Moment hierarchy for a compass–Heisenberg-type model on the stacked honeycomb lattice, K = (−1, −1), J = 0.1

Spins 1/2 with Pauli matrices σ = (X, Y, Z) sit on the infinite stacked honeycomb lattice (identical layers directly above each other). Its 3D cell has two sites (A1, A2), and A2(−1,0,0) is A2 shifted by (−1,0,0) cells. Each cell's five bonds form two symmetry classes:
class 1, K₁ = −1: x-bonds A1–A2, A1–A2(−1,0,0), A1–A2(0,−1,0) (in a layer, making sheets)
class 2, K₂ = −1: y-bond A1–A1(0,0,1); z-bond A2–A2(0,0,1) (between layers, making chains)
H = Σ K σᵞᵢσᵞⱼ + J Σ σᵢ·σⱼ counts each bond once, with J = 0.1. Here γ is the bond's own axis. Bound the ground-state energy per site, e.

Bounds and proved ranges are rounded outwards (lower ends down, upper ends up), and a tiny safety margin can shift even round values. Gaps and percentages come from the printed numbers.

Let k₁, k₂ be the means of ⟨σᵞσᵞ⟩ over each class and c₁, c₂ those of ⟨σ·σ⟩ over each class. Then e = −1.5 k₁ − k₂ + 0.15 c₁ + 0.1 c₂. A symmetry that permutes the bonds' axes permutes X, Y and Z with them, by a rotation that includes time reversal if the permutation is odd. One bond is diagonal in Bell states, with levels 0.7, 1.1, −0.9, −0.9. Term by term, e ≥ −(5/2) × 0.9 = −2.2500.

Any state bounds e from above. These repeat a unit along the given cell vectors, perhaps with commuting or disjoint gates on top, so that interval arithmetic can evaluate them on the infinite lattice.
optimized unit | repeated by | e ≤
four unentangled spins | (1,0,0) (0,1,0) (0,0,2) | −1.45 + 10⁻⁶
four spins with 10 commuting gates exp(−iθSᶻSᶻ), one a bond, in local axes | (1,0,0) (0,1,0) (0,0,2) | −1.5065
one 16-site cluster | (1,0,2) (1,0,−2) (1,−2,0) | −1.4937
one 16-site cluster joined by four 4-site gates | (1,0,2) (1,0,−2) (1,−2,0) | −1.5079

The matrix ⟨P†Q⟩ over any list of operators is positive semidefinite in every state. A ground state averaged over symmetries keeps its energy, so entries can be equated under translations and 24 point operations, and many vanish or coincide by spin symmetries and time reversal. Optimizing over the remaining entries, or moments, is a semidefinite program, whose dual certificate is verified in interval arithmetic. The list is centred on A1, with 1 included, and reach is the sum of an operator's sites' distances from the centre, in bonds. For example, with A1, A2, A1(0,0,1), A2(−1,0,0) as sites 0 to 3, the matrix's real part includes
P \ Q | X₀ | X₁ | X₂ | iZ₀Y₂ | iZ₀Y₃
X₀ | 1 | k₁ | ⟨X₀X₂⟩ | k₂ | ⟨Y₀Y₃⟩
X₁ | k₁ | 1 | ⟨X₁X₂⟩ | 0 | 0
X₂ | ⟨X₀X₂⟩ | ⟨X₁X₂⟩ | 1 | −⟨Z₀Z₂⟩ | 0
iZ₀Y₂ | k₂ | 0 | −⟨Z₀Z₂⟩ | 1 | ⟨Y₂Y₃⟩
iZ₀Y₃ | ⟨Y₀Y₃⟩ | 0 | 0 | ⟨Y₂Y₃⟩ | 1

rung | operators added (how many) | moments | e ≥ | relative gap to −1.5079 | uncertified k₁, k₂, c₁, c₂ | seconds
1 | X, Y, Z to reach 1 (18); H's own bond strings to reach 1 (15) | 13 | −1.6421 | 8.9% | 0.85, 0.52, 0.82, 0.20 | <0.1
2 | X, Y, Z to reach 3 (147); H's own bond strings to reach 3 (75) | 254 | −1.6421 | 8.9% | 0.85, 0.52, 0.82, 0.20 | 0.2
3 | other Pauli strings on bonds to reach 1 (30) | 254 | −1.5265 | 1.2% | 0.93, 0.21, 0.92, −0.56 | 0.2
4 | products of spins two steps apart to reach 2 (216) | 811 | −1.5196 | 0.78% | 0.94, 0.20, 0.93, −0.57 | 0.9
5 | three-spin products to reach 2 (270) | 1282 | −1.5143 | 0.42% | 0.94, 0.18, 0.94, −0.62 | 3
6 | H's own bond strings to reach 5 (225); other Pauli strings on bonds to reach 5 (450); three-spin products to reach 4 (972) | 6053 | −1.5102 | 0.15% | 0.95, 0.16, 0.95, −0.67 | 86
Three-spin products live on connected triples.

Starting from rung 5's −1.5143, each group of operators is either dropped or extended by one shell, and the extensions' gains were used to choose rung 6:
operators | e ≥ if dropped | next reach (how many) | moments | e ≥ if extended
X, Y, Z | −1.5164 | 4 (297) | 2474 | −1.5134
H's own bond strings | −1.5159 | 5 (225) | 2259 | −1.5121
other Pauli strings on bonds | −1.5154 | 3 (150) | 1513 | −1.5131
products of spins two steps apart | −1.5205 | not run | – | –
three-spin products | −1.5196 | 3 (810) | 2236 | −1.5116
Dropping products of spins two steps apart costs most, 0.0062 or 97% of that rung's gap. Of the extensions that were run, that of three-spin products gains most, 0.0027 or 42% of that rung's gap. Adding other Pauli strings on bonds gained 0.1156 at first, but only 0.0011 of that is lost by dropping them now.

Rung 6 raises the −2.2500 found by hand to −1.5102, with a separate certificate that isn't printed. So −1.5102 ≤ e ≤ −1.5079, which is 0.0579 to 0.0602 below the unentangled state's −1.45. Diagonalizing 16 sites with periods (1,0,2) (1,0,−2) (1,−2,0) gives an uncertified −1.5118, which the lower bound rules out for the infinite lattice. Minimizing and maximizing a mean under rung 5 and e ≤ −1.5079 bounds it too.
symmetry-averaged mean | rung 6, uncertified | best trial state | proved range
k₁ | 0.952 | 0.957 | 0.898 to 0.974
k₂ | 0.158 | 0.146 | 0.117 to 0.248
c₁ | 0.948 | 0.956 | not run
c₂ | −0.666 | −0.689 | −0.756 to −0.436

At other values of J, rung 5 and a state with commuting gates, its repeating unit and angles chosen afresh for each row, give these bounds, beside the rung's uncertified means:
J | e ≥ | e ≤ | relative gap | k₁ | k₂ | c₁ | c₂
−0.5 | −2.8046 | −2.7997 | 0.18% | 0.97 | 0.12 | 0.97 | 0.99
−0.3 | −2.3154 | −2.3090 | 0.28% | 0.96 | 0.14 | 0.96 | 0.99
−0.1 | −1.8328 | −1.8227 | 0.55% | 0.94 | 0.19 | 0.94 | 0.97
0.3 | −1.3691 | −1.3666 | 0.18% | 0.98 | 0.10 | 0.97 | −0.79
0.5 | −1.2501 | −1.2499 | 0.016% | 1.00 | 0.00 | 1.00 | −1.00
0.9 | −2.1014 | −2.0115 | 4.5% | −0.16 | −0.47 | −1.18 | −1.35